Confining the equilibrium size of ²Σu⁺ in three electrons on charges 3/2, 1/2, 1/2 and 3/2 (line)

Three electrons move in the continuum around fixed point charges: X(1), X(2), X(3) and X(4) lie on a line in that order, with spacing R. In atomic units Ĥ = h₁ + h₂ + h₃ + 1/r₁₂ + 1/r₁₃ + 1/r₂₃ + C/R, with h = −∇²/2 − (3/2)/r_X(1) − (1/2)/r_X(2) − (1/2)/r_X(3) − (3/2)/r_X(4). Here C/R is the centres' exact repulsion, so C is (1/4)/1 + 2·(3/4)/1 + 2·(3/4)/2 + (9/4)/3 = 3.25. The point group is D∞h, of whose rotations about the z axis only multiples of 45° are used to sort the states. E(R) is the lowest level in ²Σu⁺ (transforming like z). Where is its minimum, with the shape held fixed?

Bounds are rounded outwards (lower ones down, upper ones up), and each chord's constant term comes from its rounded slope. Gaps and the percentage come from the printed numbers, and the gaps are rounded up.

At each size, h is replaced by certified lower bounds on its levels, and 1/r₁₂ by the smaller (Q r₁₂ Q)⁻¹ on a set Q of orbital pairs. That is Bazley's lower bound on E, and it also gives a ρ below the next level. A normalized ψ of K correlated Gaussians gives the upper bound λ, with residual r = (Ĥ − λ)ψ. For a shift c that makes Ĥ + c positive, (Ĥ − E)(Ĥ − ρ)/(Ĥ + c) ≥ 0. This weighted form of Temple's inequality puts E within the gap μ(ρ + c)/(ρ − λ) of λ, for a certified μ ≥ ⟨r|(Ĥ + c)⁻¹|r⟩, rounded up far enough to cover the rounding of λ. An uncertified scan with a small basis locates the well and guides the choice of sizes. At R = 1.86, where ρ = −2.187 and c = 10.053:

K | λ | weighted gap
16 | −2.569 | 0.0237·7.866/0.382 ≤ 0.489
32 | −2.578 | 0.00747·7.866/0.391 ≤ 0.151
64 | −2.5812 | 0.00207·7.866/0.3942 ≤ 0.0414
128 | −2.58195 | 0.000438·7.866/0.39495 ≤ 0.00873
256 | −2.58211 | 8.68×10⁻⁵·7.866/0.39511 ≤ 0.00173

The well's lowest upper bound is U = −2.58211, at R = 1.86. Other sizes, each with its own c, can do with fewer Gaussians where they lie well above that:

R | Bazley | ρ | K | λ | weighted gap | best lower bound L | seconds
0.5 | −1.1537 | −0.456 | 16 | −1.060 | 0.0277·11.144/0.604 ≤ 0.512 | −1.1537 | 17
1 | −2.4645 | −1.702 | 128 | −2.41969 | 0.000470·7.748/0.71769 ≤ 0.00508 | −2.42477 | 82
1.35 | −2.5987 | −1.902 | 256 | −2.55291 | 9.72×10⁻⁵·7.791/0.65091 ≤ 0.00117 | −2.55408 | 280
1.55 | −2.6103 | −2.120 | 256 | −2.57429 | 9.25×10⁻⁵·7.584/0.45429 ≤ 0.00155 | −2.57584 | 280
1.65 | −2.6190 | −2.157 | 256 | −2.57899 | 8.96×10⁻⁵·7.674/0.42199 ≤ 0.00163 | −2.58062 | 270
1.86 | −2.6190 | −2.187 | 256 | −2.58211 | 8.68×10⁻⁵·7.866/0.39511 ≤ 0.00173 | −2.58384 | 250
2.15 | −2.6166 | −2.274 | 256 | −2.57936 | 8.02×10⁻⁵·8.015/0.30536 ≤ 0.00211 | −2.58147 | 210
2.23 | −2.6119 | −2.287 | 256 | −2.57803 | 7.35×10⁻⁵·8.056/0.29103 ≤ 0.00204 | −2.58007 | 220
2.37 | −2.6104 | −2.315 | 256 | −2.57553 | 6.55×10⁻⁵·8.114/0.26053 ≤ 0.00204 | −2.57757 | 210
2.58 | −2.6084 | −2.348 | 256 | −2.57177 | 6.02×10⁻⁵·7.893/0.22377 ≤ 0.00213 | −2.57390 | 220
2.87 | −2.6076 | −2.378 | 256 | −2.56723 | 5.45×10⁻⁵·7.99/0.18923 ≤ 0.00231 | −2.56954 | 200
3.3 | −2.6051 | −2.403 | 256 | −2.56258 | 4.23×10⁻⁵·8.113/0.15958 ≤ 0.00216 | −2.56474 | 210
3.8 | −2.6053 | −2.455 | 256 | −2.56007 | 3.03×10⁻⁵·8.19/0.10507 ≤ 0.00237 | −2.56244 | 200
4 | −2.6066 | −2.420 | 256 | −2.55973 | 2.68×10⁻⁵·8.268/0.13973 ≤ 0.00159 | −2.56132 | 180
4.25 | −2.6044 | −2.421 | 256 | −2.55969 | 2.32×10⁻⁵·8.315/0.13869 ≤ 0.00140 | −2.56109 | 180
4.4 | −2.6080 | −2.423 | 256 | −2.55982 | 2.11×10⁻⁵·8.339/0.13682 ≤ 0.00129 | −2.56111 | 210
5.1 | −2.6086 | −2.422 | 256 | −2.56140 | 1.97×10⁻⁵·8.441/0.13940 ≤ 0.00120 | −2.56260 | 140

Scaling lengths by R turns R²Ĥ into a kinetic energy plus R times a fixed potential, so R²E is concave and lies above its chords. Between sizes a and b, R²(E − U) is therefore at least its own chord less |U|(R − a)(b − R). Give each size with L > U the reach w = R√((L − U)/|U|), rounded down. By Cauchy–Schwarz, E stays above U between two sizes whose reaches add up to more than the step between them:

R | L − U | w | w + next w, against the step
0.5 | 1.42841 | 0.371 | 0.617 > 0.5
1 | 0.15734 | 0.246 | 0.386 > 0.35
1.35 | 0.02803 | 0.14 | 0.2163 > 0.2
1.55 | 0.00627 | 0.0763 | 0.1159 > 0.1
1.65 | 0.00149 | 0.0396 | —
1.86 | −0.00173 | no reach | —
2.15 | 0.00064 | 0.0338 | 0.0964 > 0.08
2.23 | 0.00204 | 0.0626 | 0.1619 > 0.14
2.37 | 0.00454 | 0.0993 | 0.2443 > 0.21
2.58 | 0.00821 | 0.145 | 0.345 > 0.29
2.87 | 0.01257 | 0.2 | 0.47 > 0.43
3.3 | 0.01737 | 0.27 | 0.601 > 0.5
3.8 | 0.01967 | 0.331 | 0.689 > 0.2
4 | 0.02079 | 0.358 | 0.741 > 0.25
4.25 | 0.02102 | 0.383 | 0.779 > 0.15
4.4 | 0.02100 | 0.396 | 0.839 > 0.7
5.1 | 0.01951 | 0.443 | —

For small R, uniting the centres and dropping the electrons' repulsion (1s² 2s, charge 4) gives E ≥ −18 + 3.25/R, which is at least −1.75 up to R = 0.2. Its reach there is 0.113, and 0.484 > 0.3 joins it to R = 0.5. Over R ≤ 5.1, then, E is lowest between R = 1.65 and 2.15 (±13%), which proves a local minimum. The chords there, rounded down to R²E ≥ 8.00746 − 9.11103R and 10.26252 − 10.32343R, keep E above −2.5917 and −2.5962, so that minimum is in [−2.5962, −2.58211]. E is at least −2.56109 at R = 4.25 and down to −2.56140 or less at 5.1, so a barrier separates the well from the latter size. Scaling a trial function of kinetic energy T from its own size a gives E(R) ≤ T(a/R)² + (λ − T)(a/R). That is weakest between R = 4.4 and 5.1, where T = 2.5653 and 2.5764, and keeps E below −2.546 all the way. So the barrier is between 0.02102 and 0.0502 high. Bazley's bounds alone do not exceed U on both sides, at these sizes.